Two-sided bounds on the three lowest D° levels of charges −2, −1, +3 with masses 1, 4, ∞

Particles 1, 2 and 3 have charges −2, −1, +3 and masses 1, 4, ∞, and move in continuous space. With ħ = 1,
H = p₁²/2 + p₂²/8 − 6/r₁ − 3/r₂ + 2/r₁₂,
where r₁ and r₂ are measured from particle 3.
The D° sector has L = 2 and odd parity. It has no s orbitals, so its continuum starts at E∞ = −4.5, the 2p energy of the pair (1, 3). The pair (2, 3) has the same energy. Enclose its lowest levels E₁ ≤ E₂ ≤ E₃, relative to the binding energies Bₖ = E∞ − Eₖ.

Bounds and the final ranges are rounded outwards (lower ends down, upper ends up). Gaps, shortfalls and percentages come from the printed numbers, unless stated otherwise.

Dropping the repulsion. Removing the positive term 2/r₁₂ lowers every level and leaves the hydrogenic energies −18/n₁² − 18/n₂², of which those with both particles above 2p lie in the continuum. So E₁ ≥ −6.5000 (2p3d), E₂ ≥ −6.5000 (3d2p), E₃ ≥ −5.6250 (2p4d) and E₄ ≥ −5.6250 (4d2p). Particle 1's orbital is named first, and the two are coupled to L = 2. The radial functions begin 2p ∝ r₁ exp(−3r₁), 3d ∝ r₁² exp(−2r₁), 4d ∝ r₁²(1 − 0.5r₁) exp(−1.5r₁), 3d ∝ r₂² exp(−4r₂), 2p ∝ r₂ exp(−6r₂) and 4d ∝ r₂²(1 − r₂) exp(−3r₂).

Bazley's projection. Part of the repulsion can be put back: summed over the lowest j of these states, Cauchy–Schwarz gives 1/r₁₂ ≥ Σ |m⟩(D⁻¹)ₘₙ⟨n| with Dₘₙ = ⟨m|r₁₂|n⟩. For 2p3d, 3d2p, 2p4d and 4d2p,
D ≈ [1.23, −0.0450, −0.218, −0.0208; −0.0450, 1.80, −0.0179, −0.551; −0.218, −0.0179, 1.96, −0.00852; −0.0208, −0.551, −0.00852, 3.53],
2D⁻¹ ≈ [1.66, 0.0488, 0.185, 0.0179; 0.0488, 1.17, 0.0169, 0.183; 0.185, 0.0169, 1.04, 0.00624; 0.0179, 0.183, 0.00624, 0.595],
whose diagonal keeps 87%, 91%, 86% and 81% of their mean repulsions 1.90, 1.29, 1.21 and 0.732. Adding such a matrix, unrounded, to the j energies and diagonalizing gives the bounds below, for some of the j tried. States left out keep their energies, and are named in brackets where they set a bound.
j | up to | E₁ ≥ | E₂ ≥ | E₃ ≥ | E₄ ≥
1 | 2p3d | −6.5000 (3d2p) | −5.6250 (2p4d) | −5.6250 (4d2p) | −5.2200 (2p5d)
2 | 3d2p | −5.6250 (2p4d) | −5.6250 (4d2p) | −5.3938 | −5.2200 (2p5d)
3 | 2p4d | −5.6250 (4d2p) | −5.3938 | −5.2200 (2p5d) | −5.2200 (5d2p)
4 | 4d2p | −5.4221 | −5.2200 (2p5d) | −5.2200 (5d2p) | −5.0000 (2p6d)
5 | 2p5d | −5.4221 | −5.2200 (5d2p) | −5.0000 (2p6d) | −5.0000 (6d2p)
7 | 2p6d | −5.4216 | −5.0177 | −5.0000 (6d2p) | −4.9309
8 | 6d2p | −5.4212 | −5.0177 | −4.9310 | −4.8674 (2p7d)
9 | 2p7d | −5.4212 | −5.0177 | −4.9310 | −4.8674 (7d2p)
10 | 7d2p | −5.4210 | −5.0176 | −4.9310 | −4.8264
18 | 11d2p | −5.4206 | −5.0174 | −4.9310 | −4.8263

Temple and Lehmann. Take the bound on E₄ as ρ = −4.8263. No level lies between E₃ and ρ, so (H − E₃)(H + 4.8263) ≥ 0. Any ψ with ⟨H⟩ < −4.8263 and variance σ² then gives E₃ ≥ ⟨H⟩ − σ²/(−4.8263 − ⟨H⟩). Temple's bound uses the third Rayleigh–Ritz function, and Lehmann's the function that maximizes the right-hand side, among
ψ = [Aw₂P(Ω) + Aw₁P(Ω − 2)] exp(−3r₁ − 1.4r₂) + [Aw₁P(Ω − 1) + Aw₂P(Ω − 2)] exp(−1.4r₁ − 6r₂) + [Aw₂P(Ω − 2) + Aw₁P(Ω − 3)] exp(−3.5r₁ − 3.5r₂),
where wⱼ = xⱼ + iyⱼ, A = w₁z₂ − z₁w₂, and each P(n) is any polynomial of degree n in r₁, r₂, r₁₂ (absent for n < 0). For φ = Aw₂ exp(−3r₁ − 1.4r₂), with θᵢ the angle at particle i,
Hφ/φ ≈ −4.745 − 1.95/r₂ + 2/r₁₂,
[H, r₁₂]φ/φ ≈ −2.75/r₁₂ + 3 cos θ₁ + 0.35 cos θ₂ + 0.25w₁/(w₂r₁₂),
so a factor 1 + 0.8r₁₂ cancels φ's pole at r₁₂ = 0. The table gives the Ritz upper bound, that function's variance, the two lower bounds, and the gap from Lehmann to Ritz.
Ω | terms | Ritz | σ² | Temple | Lehmann | gap/B₃ | seconds
1 | 5 | −4.65 | 0.0467 | – | – | – | 0.03
2 | 17 | −4.8266339 | 0.1167 | −355 | −5.42 | 1.6 | 0.09
3 | 43 | −4.8677266 | 0.0156 | −5.25 | −5.05 | 0.49 | 0.2
4 | 89 | −4.8710385 | 0.00189 | −4.914 | −4.8809 | 0.026 | 0.6
5 | 161 | −4.8720840 | 9.93e-4 | −4.894 | −4.8733 | 0.0033 | 2
6 | 265 | −4.8724862 | 3.38e-4 | −4.8799 | −4.87274 | 6.8e-4 | 4
Up to Ω = 1 the Ritz value exceeds −4.8263, so no lower bound is given. Interval arithmetic certifies −4.87274 ≤ E₃ ≤ −4.8724862, and the upper bound gives the scale B₃ ≈ 0.3725.

Uncertified moments of three trial functions for E₃, where a cusp is the mean logarithmic slope of ψ/A at contact:
function | Ritz, Ω = 2 | Lehmann, Ω = 2 (mostly level 1) | Ritz, Ω = 6
⟨r₁⟩ | 1.789 | 2.710 | 1.296
⟨r₂⟩ | 1.193 | 0.4445 | 1.387
⟨r₁₂⟩ | 2.466 | 2.775 | 2.142
⟨1/r₁₂⟩ | 0.5462 | 0.4190 | 0.6178
cusp in r₁ (Kato's value: −3) | −3.009 | −3.000 | −3.000

Level 2. The lower bound on E₃, rounded down, now serves as ρ = −4.873, with
ψ = [Aw₂P(Ω) + Aw₁P(Ω − 2)] exp(−3r₁ − 1.3r₂) + [Aw₁P(Ω − 1) + Aw₂P(Ω − 2)] exp(−1.3r₁ − 6r₂) + [Aw₂P(Ω − 2) + Aw₁P(Ω − 3)] exp(−3.5r₁ − 3.5r₂). Its first term has Hφ/φ ≈ −4.71125 − 2.025/r₂ + 2/r₁₂.
Ω | terms | Ritz | σ² | Temple | Lehmann | gap/B₂ | seconds
1 | 5 | −4.80 | 0.0677 | – | – | – | 0.03
2 | 17 | −4.935 | 0.0859 | −6.4 | −5.42 | 0.95 | 0.1
3 | 43 | −5.0027 | 0.01083 | −5.087 | −5.041 | 0.075 | 0.3
4 | 89 | −5.00908 | 0.00136 | −5.0191 | −5.0118 | 0.0053 | 0.5
5 | 161 | −5.009519 | 7.69e-5 | −5.01009 | −5.00973 | 4.1e-4 | 1
6 | 265 | −5.009535 | 8.38e-6 | −5.009597 | −5.009567 | 6.3e-5 | 5
Up to Ω = 1 the Ritz value exceeds −4.873, so no lower bound is given. So −5.009567 ≤ E₂ ≤ −5.009535, and the upper bound gives the scale B₂ ≈ 0.5095.

A certificate of 9 terms:
ψ = (1 + 0.32r₁₂ − 0.14r₁² − 0.099r₁r₁₂) Aw₁ exp(−1.3r₁ − 6r₂) + (−0.012 − 0.082r₂) Aw₂ exp(−1.3r₁ − 6r₂) + (−0.25 − 0.18r₁) Aw₂ exp(−3.5r₁ − 3.5r₂) + (0.15) Aw₁ exp(−3.5r₁ − 3.5r₂)
has ⟨H⟩ ≈ −4.9997 and σ² ≈ 0.00599. Subtracting 0.00599/0.1267 gives E₂ ≥ −5.047, which is 0.074 B₂ short of the upper bound. Refitting without each term in turn, with unrounded coefficients, multiplies the shortfall by 7.1, 3.2, 6.4, 2.4, 1.0, 1.0, 1.2, 1.1, 1.6. With so few terms the bound is still weaker than Bazley's −5.0174.

Lehmann's bound on E₂ at Ω = 4, with other proved values of ρ, each rounded down, and its shortfall from the upper bound −5.009535:
level that ρ bounds, and how | ρ | E₂ ≥ | shortfall/B₂
E₃, Bazley, j = 5 | −5 | −5.062 | 0.10
E₃, Bazley, j = 18 | −4.931 | −5.0145 | 0.0097
E₃, as above | −4.873 | −5.0118 | 0.0044
Lehmann's method can also skip a level. Bazley gives E₄ ≥ −4.827, and if (H − E)(H + 4.827) is negative on a two-dimensional space, then two levels lie in between, so E₂ > E. At Ω = 4 that gives E₂ ≥ −5.0110, and cuts the shortfall from 0.0044 to 0.0029 B₂.
Taking E∞ for ρ, as if no level lay between, would return −4.58, which exceeds the upper bound and is false.

Level 1. The lower bound on E₂, rounded down, now serves as ρ = −5.01, with
ψ = [Aw₂P(Ω) + Aw₁P(Ω − 2)] exp(−3r₁ − 1.7r₂) + [Aw₁P(Ω − 1) + Aw₂P(Ω − 2)] exp(−1.7r₁ − 6r₂) + [Aw₂P(Ω − 2) + Aw₁P(Ω − 3)] exp(−3.5r₁ − 3.5r₂). Its first term has Hφ/φ ≈ −4.86125 − 1.725/r₂ + 2/r₁₂.
Ω | terms | Ritz | σ² | Temple | Lehmann | gap/B₁ | seconds
0 | 1 | −4.80 | 0.105 | – | – | – | 0.02
1 | 5 | −5.34 | 0.0939 | −5.63 | −5.63 | 0.32 | 0.01
2 | 17 | −5.403 | 0.0115 | −5.433 | −5.425 | 0.024 | 0.06
3 | 43 | −5.40764 | 7.33e-4 | −5.4095 | −5.40851 | 9.6e-4 | 0.1
4 | 89 | −5.407802 | 5.50e-5 | −5.40795 | −5.407900 | 1.1e-4 | 0.4
5 | 161 | −5.407806 | 1.12e-5 | −5.407835 | −5.407827 | 2.3e-5 | 0.8
6 | 265 | −5.4078071 | 2.226e-6 | −5.4078127 | −5.4078113 | 4.6e-6 | 4
Up to Ω = 0 the Ritz value exceeds −5.01, so no lower bound is given. So −5.4078113 ≤ E₁ ≤ −5.4078071, and the upper bound gives the scale B₁ ≈ 0.9078.

A certificate of 8 terms:
ψ = (1 + 0.27r₁₂ − 0.29r₁r₂ + 0.12r₁² + 0.29r₂r₁₂ − 0.034r₁₂²) Aw₁ exp(−1.7r₁ − 6r₂) + (−0.16 + 0.061r₁) Aw₂ exp(−1.7r₁ − 6r₂)
has ⟨H⟩ ≈ −5.40623 and σ² ≈ 0.00182. Subtracting 0.00182/0.39623 gives E₁ ≥ −5.4109, which is 0.0034 B₁ short of the upper bound. Refitted without each term in turn, the shortfall grows by factors of 36, 3.4, 2.8, 6.3, 2.8, 1.6, 1.4, 1.2.

What mattered for E₁. With the space at Ω = 4 restricted in one way at a time, the unrounded bounds lie this far from the unrounded Ritz value at Ω = 6, in units of B₁:
restriction | terms | Ritz above | Lehmann below
full space | 89 | 5.3e-6 | 1.0e-4
without exp(−1.7r₁ − 6r₂) | 59 | 0.58 | – (Ritz above ρ)
without exp(−3.5r₁ − 3.5r₂) | 75 | 1.8e-5 | 2.5e-4
no r₁₂ in P | 46 | 0.0027 | 0.027
even powers of r₁₂ in P | 59 | 3.8e-4 | 0.0091
P linear in r₁₂ | 72 | 8.7e-6 | 2.1e-4
P quadratic in r₁₂ | 84 | 5.4e-6 | 1.0e-4
only the factor Aw₂ | 55 | 0.59 | – (Ritz above ρ)
exact cusps for each factor and exponential | 51 | 1.9e-4 | 0.0036

Bazley's slack. At j = 18, with an eigenvector of about 0.899 3d2p − 0.430 4d2p − 0.062 2p3d − 0.044 5d2p + …, the bound E₁ ≥ −5.4206 falls short of the best upper bound by 0.014 B₁. By the unrounded bounds, adding the single state 3p3d recovers 5.6% of the shortfall, 3d3p 2.6%, 3p4d 0.59%, 3d4p 0.22%, 3d4f 0.051% and 4p3d 0.012%. These gains needn't add, and these states together recover 9.1%.

What follows. Particle 1 doesn't stay in its 2p orbital, of mean radius 0.833, in E₁ (⟨r₁⟩ ≈ 2.55), E₂ (⟨r₁⟩ ≈ 5.08) and E₃ (⟨r₁⟩ ≈ 1.30). The last 3 columns show how far each lower bound falls short of the best upper one, divided by that level's scale.
k | Bₖ | no repulsion | Bazley | Lehmann
1 | 0.9078071 to 0.9078113 | 1.2 | 0.014 | 4.6e-6
2 | 0.509535 to 0.509567 | 2.9 | 0.015 | 6.3e-5
3 | 0.3724862 to 0.3727400 | 2.0 | 0.16 | 6.8e-4